Delsarte–Yudin and Cohn–Woo three-point bounds for 38 axes on ℝP¹¹ with the Coulomb repulsion 1/r

N = 38 undirected axes in ℝ¹² act as classical particles. Two at an angle θ have the distance r = sin θ. The energy E sums 1/r over all 703 pairs, and E₀ is its minimum.

Bounds are rounded outwards (lower ones down, upper ones up). The percentages that pairs and triples leave or close come from the printed bounds.

With t = cos²θ, a pair has f(t) = 1/(1 − t)^(1/2). The zonal polynomials of ℝP¹¹ are P₁ = (12t − 1)/11, P₂ = (224t² − 84t + 3)/143, P₃ = (384t³ − 288t² + 48t − 1)/143, P₄ = (12672t⁴ − 14784t³ + 5040t² − 504t + 7)/2431, … By the addition theorem, each structure factor S_k = 1 + (1/19) Σ_pairs P_k(t) is a sum of squares. For h = Σ c_k P_k,
E = 722 c₀ − 19 h(1) + Σ_pairs (f − h) + 19 Σ_(k≥1) c_k S_k,
so E₀ ≥ 722 c₀ − 19 h(1) if h ≤ f and c₁, c₂, … ≥ 0.

Where should h touch f? The uniform moments are ⟨t^j⟩ = 1/12, 1/56, … If S₁ to S_m vanished, a particle's 37 partners would have Σ t^j = 38⟨t^j⟩ − 1 = 13/6, −9/28, … up to j = m. Rule m, the Gauss or Radau quadrature for these sums, puts w partners at each root t of a polynomial. As f's derivatives are nonnegative, its Hermite interpolant there is an h ≤ f. Each has c_k ≥ 0, and proves E₀ ≥ 19 Σ w f. The last column is the rule's own 1 + Σ w P_(m+1)(t), which no real configuration can make negative. All entries are calculated from the unrounded t and w.
m | polynomial | t (w) | f(t) | lower bound | S_(m+1)
1 | 222t − 13 | 0.059 (37) | 1.031 | 724.533 | 0.70
At m = 2, the rule has a root outside (0, 1). Rule 1 has S₃ = 1.2, S₄ = 0.88, S₅ = 1.1, S₆ = 0.98, S₇ = 1.0, and nothing negative up to k = 12, so by duality those degrees add nothing.

The tangent at t = 0.06 is, to 6 decimals,
h = 1.031421 + 0.548628(t − 0.06)
= 0.998504 + 0.548628t
= 1.044223 + 0.502909 P₁.
Here f − h = (t − 0.06)² f⁽²⁾(ξ)/2 ≥ 0, h(1) = 1.547132 and E₀ ≥ 724.53.

Rule 1 needs equiangular axes with Σ_z (x·z)(z·y) = (19/6) x·y. Among the 36 triangles on a pair, positive minus negative products of cosines would number (7/6)/√t = 4.8212, so 20.4106 would be positive, which isn't an integer. About one particle, each of its partners would see others at azimuthal cosines 0.195 (×20.411), −0.319 (×15.589), so (from the unrounded values) their structure factors on S¹⁰ would start 0, 0, 0.84, 0.67, 1.22, 1.24.

For three distinct particles x, y, z let u = x·y, v = x·z, p = y·z − uv and q = (1 − u²)(1 − v²). The zonal polynomials of the azimuths about x become Q₀ = 1, Q₁ = p, Q₂ = (11p² − q)/10, Q₃ = (13p³ − 3pq)/10, Q₄ = (65p⁴ − 26p²q + q²)/40, Q₅ = (17p⁵ − 10p³q + pq²)/8, … Averaged over triples, for i, j of the parity of k, M_k[i, j] = 36⟨u^i v^j Q_k⟩ + ⟨u^(i+j) (1 − u²)^k⟩ is positive semidefinite, by the same addition theorem, and the Gram determinant requires q ≥ p². A semidefinite program adds this up to total degree D, and interval arithmetic verifies its bound.
D | moments | nearest shells t (w) with w > 0.06, uncertified | lower bound | seconds
8 | 14 | 0.06 (37) | no gain | 0.2
12 | 33 | 0.06 (37) | no gain | 0.5
16 | 63 | 0.06 (37) | no gain | 1.3
20 | 107 | 0.06 (37) | no gain | 6.0

The best of 1000 numerical descents has, numerically, 38 inequivalent sites, with t from 2×10⁻⁵ to 0.109. Its verified energy gives 724.533 ≤ E₀ ≤ 724.679. Random positions average 738.98, so the correlation energy (the amount that the upper bound saves) is 14.30. Pairs alone leave 1.0% of the correlation energy. Triples close 0% of that at D = 8, 0% at D = 12, 0% at D = 16 and 0% at D = 20, leaving 1.0%.